Energy bounds for the spin-½ XX–Ising chain with bonds from the substitution A → ABAB, B → A

An infinite chain has spins Sₙ of length ½ (ħ = 1). A bond of type A adds 0.25 (SˣₙSˣₙ₊₁ + SʸₙSʸₙ₊₁) to H, and one of type B adds SᶻₙSᶻₙ₊₁. The letters are those of the infinite word that A → ABAB, B → A generates. Bound the ground-state energy per site, e.

Bounds are rounded outwards (lower ones down, upper ones up). Gaps come from the printed bounds.

The word begins ABABAABABAABABABABAABABA. The letter counts transform by [[2, 1], [2, 0]], with leading eigenvalue 1 + √3, so A and B have frequencies √3/3 and (3 − √3)/3. Counting longer words in the substituted ones gives theirs likewise. Share each term equally among the windows of three spins that hold it. H is the sum of the windows' operators, so e is at least the mean of their lowest levels.

bonds | frequency | operator | lowest level
AA | (−3 + 2√3)/3 | 0.125 (Sˣ₁Sˣ₂ + Sʸ₁Sʸ₂) + 0.125 (Sˣ₂Sˣ₃ + Sʸ₂Sʸ₃) | −√2/16 ≈ −0.0884
AB | (3 − √3)/3 | 0.125 (Sˣ₁Sˣ₂ + Sʸ₁Sʸ₂) + 0.5 Sᶻ₂Sᶻ₃ | −√5/16 ≈ −0.1398
BA | (3 − √3)/3 | 0.5 Sᶻ₁Sᶻ₂ + 0.125 (Sˣ₂Sˣ₃ + Sʸ₂Sʸ₃) | −√5/16 ≈ −0.1398

So e ≥ −0.1319.

On four spins equal shares give −0.1359. Shares may depend on the word, if they still add up along the chain. These optimized and rounded ones do better:

bonds | frequency | operator | lowest level
AAB | (−3 + 2√3)/3 | 0.05 (Sˣ₁Sˣ₂ + Sʸ₁Sʸ₂) + 0.2 (Sˣ₂Sˣ₃ + Sʸ₂Sʸ₃) + 0.5 Sᶻ₃Sᶻ₄ | −0.1720
ABA | (3 − √3)/3 | 0 | 0
BAA | (−3 + 2√3)/3 | 0.5 Sᶻ₁Sᶻ₂ + 0.2 (Sˣ₂Sˣ₃ + Sʸ₂Sʸ₃) + 0.05 (Sˣ₃Sˣ₄ + Sʸ₃Sʸ₄) | −0.1720
BAB | 2 − √3 | 0.5 Sᶻ₁Sᶻ₂ + 0.25 (Sˣ₂Sˣ₃ + Sʸ₂Sʸ₃) + 0.5 Sᶻ₃Sᶻ₄ | −√5/8 ≈ −0.2795

So e ≥ −0.1282.

On five spins equal shares give −0.1279. These optimized and rounded ones do better:

bonds | frequency | operator | lowest level
AABA | (−3 + 2√3)/3 | 0.04 (Sˣ₁Sˣ₂ + Sʸ₁Sʸ₂) + 0.14 (Sˣ₂Sˣ₃ + Sʸ₂Sʸ₃) + 0.5 Sᶻ₃Sᶻ₄ + 0.05 (Sˣ₄Sˣ₅ + Sʸ₄Sʸ₅) | −0.1634
ABAA | (−3 + 2√3)/3 | 0.06 (Sˣ₁Sˣ₂ + Sʸ₁Sʸ₂) + 0.5 Sᶻ₂Sᶻ₃ + 0.16 (Sˣ₃Sˣ₄ + Sʸ₃Sʸ₄) + 0.05 (Sˣ₄Sˣ₅ + Sʸ₄Sʸ₅) | −0.1742
ABAB | 2 − √3 | 0.06 (Sˣ₁Sˣ₂ + Sʸ₁Sʸ₂) + 0.4 Sᶻ₂Sᶻ₃ + 0.08 (Sˣ₃Sˣ₄ + Sʸ₃Sʸ₄) + 0.1 Sᶻ₄Sᶻ₅ | −0.1374
BAAB | (−3 + 2√3)/3 | 0 | 0
BABA | 2 − √3 | 0.1 Sᶻ₁Sᶻ₂ + 0.06 (Sˣ₂Sˣ₃ + Sʸ₂Sʸ₃) + 0.4 Sᶻ₃Sᶻ₄ + 0.05 (Sˣ₄Sˣ₅ + Sʸ₄Sʸ₅) | −(5 + √461)/200 ≈ −0.1324

So e ≥ −0.1246.

From above, cut the chain into blocks in symmetrized ground states, so that cut bonds average to zero. For example, open blocks have ground energies −0.125 for A, −0.250 for B, −0.388 for AAB, −0.354 for ABA and −0.515 for BAB. Optimized cuts give e ≤ −0.105 for blocks of up to 2 spins, −0.1122 for 4, −0.1158 for 6, −0.1168 for 8, −0.1175 for 10, −0.1179 for 12 and −0.1183 for 14. With up to six, the main blocks are BABAB (34% of the spins), ABABA (29%) and BAAB (28%). After 7 substitutions A and B become blocks of 1552 and 568 spins that tile the chain with the frequencies of A and B. On them, matrix-product states of bond dimension 16 have energies of at most −185.698 and −67.987, so the mean energy over the mean length gives e ≤ −0.11966.

In the optimized lower bounds below, each window may pass to the next any operator on their common spins, which can beat the shares printed above. A gap is the distance to −0.11966, as a fraction of |e| ≈ 0.11966.

spins | words | equal shares | gap | optimized | gap | time
3 | 3 | −0.1319 | 10% | −0.1319 | 10% | 0.07 s
4 | 4 | −0.1359 | 14% | −0.1278 | 6.8% | 0.1 s
5 | 5 | −0.1279 | 6.9% | −0.1228 | 2.6% | 0.3 s
6 | 6 | −0.1287 | 7.6% | −0.1219 | 1.9% | 0.5 s
7 | 7 | −0.1258 | 5.1% | −0.12039 | 0.61% | 5 s

Hence −0.12039 ≤ e ≤ −0.11966. The lower bound comes from the optimized windows of seven spins in this table, by a separate certificate that is not printed.